Stark shift of thietane at 100 kV/cm

Treat thietane (SMILES C1CSC1), in one puckered conformation, as a rigid rotor with principal axes a, b and c, ignoring nuclear spin and any torsion or inversion (whose tunnelling can average away a component of a real dipole). Its calculated dipole (B3LYP/def2-SVPD) is 1.99 D along the a axis and 0.18 D along the c axis. With no angular momentum about the field, a state is a function of the field's direction n = (x, y, z) in the frame (a, b, c). In GHz, with its rounded rotational constants, a coupling of 0.5034 per D·kV/cm and L = −i n×∇ on the unit sphere,

H = 10 L_x² + 6.56 L_y² + 4.35 L_z² − 100x − 9z.

Bound its lowest eigenvalue E, and how well 100 kV/cm orients the dipole. All claims are about this model, not about experiment.

Bounds, including derived ones and any figure marked "at least", are rounded outwards (lower ones down, upper ones up), and the field term's minimum is rounded down. Gaps and percentages come from the printed bounds.

The field term alone gives E ≥ −100.405. To use the kinetic energy, take Barta's bound E ≥ min Hψ/ψ with ψ = exp(k·n). The linear part of this local energy is (10.91k_x − 100)x + (16.56k_z − 9)z, when k_y = 0, and the rest is −10(n×k)_x² − 6.56(n×k)_y² − 4.35(n×k)_z². Cancelling the linear part, with k ≈ (9.17, 0, 0.543), proves E ≥ −554, worse than before. The better choice k = (2.54, 0, 0.2) has

Hψ/ψ ≈ −72.289x − 5.688z − 0.262x² + 6.665xz − 28.464y² − 42.322z².

Add 42.59(x² + y² + z² − 1), which is zero, and complete the squares:

42.33(x + 0.07873z − 0.8539)² + 14.13y² + 0.005136(z + 0.3241)² − 73.455.

Done in exact fractions, this gives E ≥ −73.46.

From above, k = (3, 0, 0.23) has |⟨n⟩| = coth 2|k| − 1/(2|k|) = 0.833833, with |k| = 3.00880, and energy (0.833833/3.00880)(5.455·3² + 8.28·0.23² − 100·3 − 9·0.23). Hence E ≤ −69.98.

For a convergent ladder, keep the spherical harmonics up to J, and within the rest replace the field term by its minimum, about −100.405. That lowers H and leaves only shell J + 1 coupled; higher shells lie above 4.35(J + 2)(J + 3) − 100.405. At J = 0 the coupled levels solve E = −100²/[3(−89.5 − E)] − 9²/[3(−83.8 − E)], the rest of shell 1 lies at −86.1, and the bound is the least of all these.

J | lower | Ritz (upper) | gap/|E| | time
0 | −118 | 0 | 168% | 5 ms
1 | −102 | −52 | 71% | 5 ms
2 | −81 | −66 | 21% | 6 ms
3 | −70.9 | −69.6 | 1.9% | 7 ms
4 | −70.146 | −70.081 | 0.093% | 7 ms
5 | −70.1169 | −70.1145 | 0.0034% | 8 ms
6 | −70.116046 | −70.115989 | 8.1×10⁻⁵% | 10 ms
7 | −70.116030 | −70.116028 | 2.9×10⁻⁶% | 10 ms

So the exponentials miss E by 4.8% from below and 0.19% from above, and the ladder passes them at J = 3 and J = 4. Second-order perturbation theory, −(100²/10.91 + 9²/16.56)/3 = −307, is too low by at least 230. Harmonic libration about the field, with quanta 29.71 and 36.29, gives half their sum less 100.405, or −67.41, too high by at least 2.7. Taken alone, the dipole along a gives [−69.830, −69.829] and the dipole along c gives [−1.5292, −1.5291]; their sum is too low by at least 1.2.

E is concave in the field, and its slope against the relative field is −√(100² + 9²)⟨cos⟩, for the angle between dipole and field. At 99 and 101 kV/cm it is at least −69.27794 and −70.95496, against at most −70.11602 midway. So (−69.27794 + 70.11602)/0.01 ≤ √(100² + 9²)⟨cos⟩ ≤ (−70.11602 + 70.95496)/0.01, and for thietane ⟨cos⟩ lies in [0.83470, 0.83557]. The last Ritz state has ⟨n⟩ = (0.833, 0, 0.064), uncertified, for a dipole along (0.996, 0, 0.09). The next eigenvalue of this H, 10.91 above E without a field, lies in [−35.43000, −35.42997] by the last row's matrices, which is 34.6860 to 34.6861 above it.

Gaps and ratios use the printed bounds unless stated. Intermediate decimals and uncertified values are each rounded from full precision, but the libration estimate uses the printed ones. The comparisons with E use the table's best bounds, which are tighter than the worked exponentials'.